A one-particle bond with moving nuclei: masses 100, 100 and 1 and charges 0.8, 0.8 and −1

In the 3D continuum (ħ = 1), three particles with masses 100, 100 and 1 and charges 0.8, 0.8 and −1 have
H = p₁²/200 + p₂²/200 + p₃²/2 + 0.64/r₁₂ − 0.8/r₁₃ − 0.8/r₂₃.
E is the bottom of the spectrum at zero total momentum, with no exchange symmetry imposed.

Final and intermediate bounds are rounded outwards (lower ones down, upper ones up) unless uncertified, with their coefficients and those of P rounded in the safe direction. Gaps come from the printed bounds.

1. Trial states. Any state's mean energy bounds E from above. With R = r₁₂, take ψ² = Rⁿ exp(−r₁₃ − r₂₃ − (b − 1)R). Integrating out particle 3 leaves R the weight (3 + 3R + R²)Rⁿ⁺²e^(−bR), and a factor 1/r₁₃ replaces the bracket by 3 + 3R. Below, the integrals are in units of n!/bⁿ⁺¹. By parts, ψ = e^(−F) has ⟨pᵢ²⟩ = ⟨∇ᵢ²F⟩/2. With ⟨1/r₂₃⟩ = ⟨1/r₁₃⟩, that gives ⟨p₃²⟩ = ⟨1/r₁₃⟩ and ⟨p₁²⟩ = ⟨p₂²⟩ = ⟨2/r₁₃ + 2(b − 1)/R − n/R²⟩/4. The kinetic energy is T = 0.505⟨1/r₁₃⟩ + (2(b − 1)⟨1/R⟩ − n⟨1/R²⟩)/400, and the net attraction is V = 1.6⟨1/r₁₃⟩ − 0.64⟨1/R⟩. The best dilation gives −V²/(4T). A scan up to n = 24 suggests the last of these:
n = 0, b = 1.3: the norm is 6/1.3² + 18/1.3³ + 24/1.3⁴ ≈ 20.1464, and ⟨1/r₁₃⟩ ≈ (6/1.3² + 18/1.3³)/20.1464 ≈ 0.58290 and ⟨1/R⟩ ≈ (3/1.3 + 6/1.3² + 6/1.3³)/20.1464 ≈ 0.42633.
So T ≤ 0.29501, V ≥ 0.65978 and E ≤ −0.65978²/(4·0.29501) ≤ −0.3688.
n = 5, b = 3.6: the norm is 126/3.6² + 1008/3.6³ + 3024/3.6⁴ ≈ 49.33128, and ⟨1/r₁₃⟩ ≈ (126/3.6² + 1008/3.6³)/49.33128 ≈ 0.635036, ⟨1/R⟩ ≈ (18/3.6 + 126/3.6² + 336/3.6³)/49.33128 ≈ 0.444421 and ⟨1/R²⟩ ≈ (3 + 18/3.6 + 42/3.6²)/49.33128 ≈ 0.227862.
So T ≤ 0.32363, V ≥ 0.73162 and E ≤ −0.73162²/(4·0.32363) ≤ −0.4134.
n = 16, b = 8.4: the norm is 918/8.4² + 17442/8.4³ + 116280/8.4⁴ ≈ 65.7935, and ⟨1/r₁₃⟩ ≈ (918/8.4² + 17442/8.4³)/65.7935 ≈ 0.64502, ⟨1/R⟩ ≈ (51/8.4 + 918/8.4² + 5814/8.4³)/65.7935 ≈ 0.43912 and ⟨1/R²⟩ ≈ (3 + 51/8.4 + 306/8.4²)/65.7935 ≈ 0.20379.
So T ≤ 0.33384, V ≥ 0.75099 and E ≤ −0.75099²/(4·0.33384) ≤ −0.4223.

2. Fixed nuclei, from below. Dropping p₁² and p₂² can only lower E (Brattsev and Epstein). With r₁ and r₂ for r₁₃ and r₂₃, in units of length 5/4, E is at least 0.64 times the least value of ε + 0.8/R, where ε is the lowest level of h = −∇²/2 − 1/r₁ − 1/r₂ with centres R apart. Put ξ = (r₁ + r₂)/R, η = (r₂ − r₁)/R, x = η² and ψ = (ξ + c)^σ·e^(−pξ)P(x), with σ = 2R/(2p) − 1. Then hψ/ψ + 2p²/R² = (GP/P − f)/(2r₁r₂), where y = 1/(ξ + c),
f = σ[2pc + σ + 1 − 2(p(c² − 1) + cσ)y + (σ − 1)(c² − 1)y²] and GP = (1 − x)(p²P − 2P′ − 4xP″) + 4xP′.
By Barta's inequality, P > 0 and GP ≥ P·max f prove that h is at least −2p²/R². P comes from the power series, and a polynomial is nonnegative on [0, 1] if its coefficients' running sums are.
R = 1.1, p = 0.928: σ = 2.2/1.856 − 1 ≈ 0.18534, and c = 0.92 gives f ≤ 0.5362 − 0.0103y + 0.0232y² ≤ 0.5372 for 0 < y ≤ 1/1.92. P = 1 + 0.16x has GP − 0.5372P = 0.003984 + 0.15065344x − 0.13778944x² ≥ 0. So R²ε ≥ −1.722368.
R = 2.3, p = 1.66: σ = 4.6/3.32 − 1 ≈ 0.38554, and c = 0.9 gives f ≤ 1.687 − 0.024y + 0.046y² ≤ 1.688 for 0 < y ≤ 1/1.9. P = 1 + 0.53x + 0.08x² has GP − 1.688P = 0.0076 + 0.030228x + 0.22494x² − 0.220448x³ ≥ 0. So R²ε ≥ −5.5112.
R = 4.7, p = 2.88: σ = 9.4/5.76 − 1 ≈ 0.63194, and c = 0.9 gives f ≤ 4.308 − 0.027y + 0.045y² ≤ 4.308 for 0 < y ≤ 1/1.9. P = 1 + 1.99x + 0.96x² + 0.21x³ has GP − 4.308P = 0.0064 + 0.058536x + 0.221088x² + 1.69452x³ − 1.741824x⁴ ≥ 0. So R²ε ≥ −16.5888.

3. Between those distances. R²ε is concave, since in units of R the operator R²h is linear in R. So it lies above its chords, and for U = ε + 0.8/R:
R ≤ 0.64: the united atom gives R²ε ≥ −2R², and U ≥ −0.75.
0.64 to 1.1: R²ε ≥ 0.437 − 1.964R, so U ≥ 0.437/R² − 1.164/R ≥ −0.776, with the minimum at R ≈ 0.751.
1.1 to 2.3: R²ε ≥ 1.751 − 3.158R, so U ≥ 1.751/R² − 2.358/R ≥ −0.794, with the minimum at R ≈ 1.49.
2.3 to 4.7: R²ε ≥ 5.105 − 4.616R, so U ≥ 5.105/R² − 3.816/R ≥ −0.714, with the minimum at R ≈ 2.68.
R ≥ 4.7: ε rises with R (Lieb and Simon), so U ≥ −16.5888/4.7² ≥ −0.751.
So E ≥ −0.64·0.794 ≥ −0.5082.

Result: −0.5082 ≤ E ≤ −0.4223. The gap is 20.3% of the trial state's total binding, 0.4223. The continuum starts with the atom of particles 1 and 3, at −(100/101)·0.8²/2 = −32/101. So the system is bound by at least 0.1054, against 0.0519 from n = 0. The exact fixed-nucleus curve, which guided each R and p, would give −0.458 as the lower bound (uncertified).

Second case. Three particles with masses 100, 100 and 1 and charges 0.9, 0.9 and −1 have
H = p₁²/200 + p₂²/200 + p₃²/2 + 0.81/r₁₂ − 0.9/r₁₃ − 0.9/r₂₃.

1. Trial states. The kinetic energy is T = 0.505⟨1/r₁₃⟩ + (2(b − 1)⟨1/R⟩ − n⟨1/R²⟩)/400, and the net attraction is V = 1.8⟨1/r₁₃⟩ − 0.81⟨1/R⟩. The best dilation gives −V²/(4T). A scan up to n = 24 suggests the last of these:
n = 0, b = 1.2: the norm is 6/1.2² + 18/1.2³ + 24/1.2⁴ ≈ 26.1574, and ⟨1/r₁₃⟩ ≈ (6/1.2² + 18/1.2³)/26.1574 ≈ 0.55752 and ⟨1/R⟩ ≈ (3/1.2 + 6/1.2² + 6/1.2³)/26.1574 ≈ 0.38761.
So T ≤ 0.28194, V ≥ 0.68957 and E ≤ −0.68957²/(4·0.28194) ≤ −0.4216.
n = 5, b = 3.3: the norm is 126/3.3² + 1008/3.3³ + 3024/3.3⁴ ≈ 65.1185, and ⟨1/r₁₃⟩ ≈ (126/3.3² + 1008/3.3³)/65.1185 ≈ 0.60842, ⟨1/R⟩ ≈ (18/3.3 + 126/3.3² + 336/3.3³)/65.1185 ≈ 0.40502 and ⟨1/R²⟩ ≈ (3 + 18/3.3 + 42/3.3²)/65.1185 ≈ 0.18906.
So T ≤ 0.30955, V ≥ 0.76708 and E ≤ −0.76708²/(4·0.30955) ≤ −0.4752.
n = 17, b = 8: the norm is 1026/8² + 20520/8³ + 143640/8⁴ ≈ 91.17773, and ⟨1/r₁₃⟩ ≈ (1026/8² + 20520/8³)/91.17773 ≈ 0.615385, ⟨1/R⟩ ≈ (54/8 + 1026/8² + 6840/8³)/91.17773 ≈ 0.396376 and ⟨1/R²⟩ ≈ (3 + 54/8 + 342/8²)/91.17773 ≈ 0.165542.
So T ≤ 0.31761, V ≥ 0.78662 and E ≤ −0.78662²/(4·0.31761) ≤ −0.4870.

2. Fixed nuclei, from below. With r₁ and r₂ for r₁₃ and r₂₃, in units of length 10/9, E is at least 0.81 times the least value of ε + 0.9/R, where ε is the lowest level of h = −∇²/2 − 1/r₁ − 1/r₂ with centres R apart.
R = 1.2, p = 0.997: σ = 2.4/1.994 − 1 ≈ 0.20361, and c = 0.92 gives f ≤ 0.6186 − 0.0139y + 0.0250y² ≤ 0.6186 for 0 < y ≤ 1/1.92. P = 1 + 0.187x has GP − 0.6186P = 0.001409 + 0.198192483x − 0.185879683x² ≥ 0. So R²ε ≥ −1.988018.
R = 2.9, p = 1.99: σ = 5.8/3.98 − 1 ≈ 0.45729, and c = 0.9 gives f ≤ 2.305 − 0.030y + 0.048y² ≤ 2.305 for 0 < y ≤ 1/1.9. P = 1 + 0.82x + 0.19x² has GP − 2.305P = 0.0151 + 0.037082x + 0.867187x² − 0.752419x³ ≥ 0. So R²ε ≥ −7.9202.
R = 6.5, p = 3.75: σ = 13/7.5 − 1 ≈ 0.73333, and c = 0.9 gives f ≤ 6.222 + 0.077y + 0.038y² ≤ 6.274 for 0 < y ≤ 1/1.9. P = 1 + 3.89x + 3.29x² + 1.22x³ + 0.26x⁴ has GP − 6.274P = 0.0085 + 0.094765x + 0.12104x² − 0.083655x³ + 3.58876x⁴ − 3.65625x⁵ ≥ 0. So R²ε ≥ −28.125.

3. Between those distances. R²ε is concave, since in units of R the operator R²h is linear in R. So it lies above its chords, and for U = ε + 0.9/R:
R ≤ 0.68: the united atom gives R²ε ≥ −2R², and U ≥ −0.677.
0.68 to 1.2: R²ε ≥ 0.465 − 2.045R, so U ≥ 0.465/R² − 1.145/R ≥ −0.705, with the minimum at R ≈ 0.812.
1.2 to 2.9: R²ε ≥ 2.199 − 3.490R, so U ≥ 2.199/R² − 2.59/R ≥ −0.763, with the minimum at R ≈ 1.70.
2.9 to 6.5: R²ε ≥ 8.357 − 5.613R, so U ≥ 8.357/R² − 4.713/R ≥ −0.665, with the minimum at R ≈ 3.55.
R ≥ 6.5: ε rises with R (Lieb and Simon), so U ≥ −28.125/6.5² ≥ −0.666.
So E ≥ −0.81·0.763 ≥ −0.6181.

Result: −0.6181 ≤ E ≤ −0.4870. The gap is 26.9% of the trial state's total binding, 0.4870. The continuum starts with the atom of particles 1 and 3, at −(100/101)·0.9²/2 = −81/202. So the system is bound by at least 0.0860, against 0.0206 from n = 0. The exact fixed-nucleus curve would give −0.531 as the lower bound (uncertified).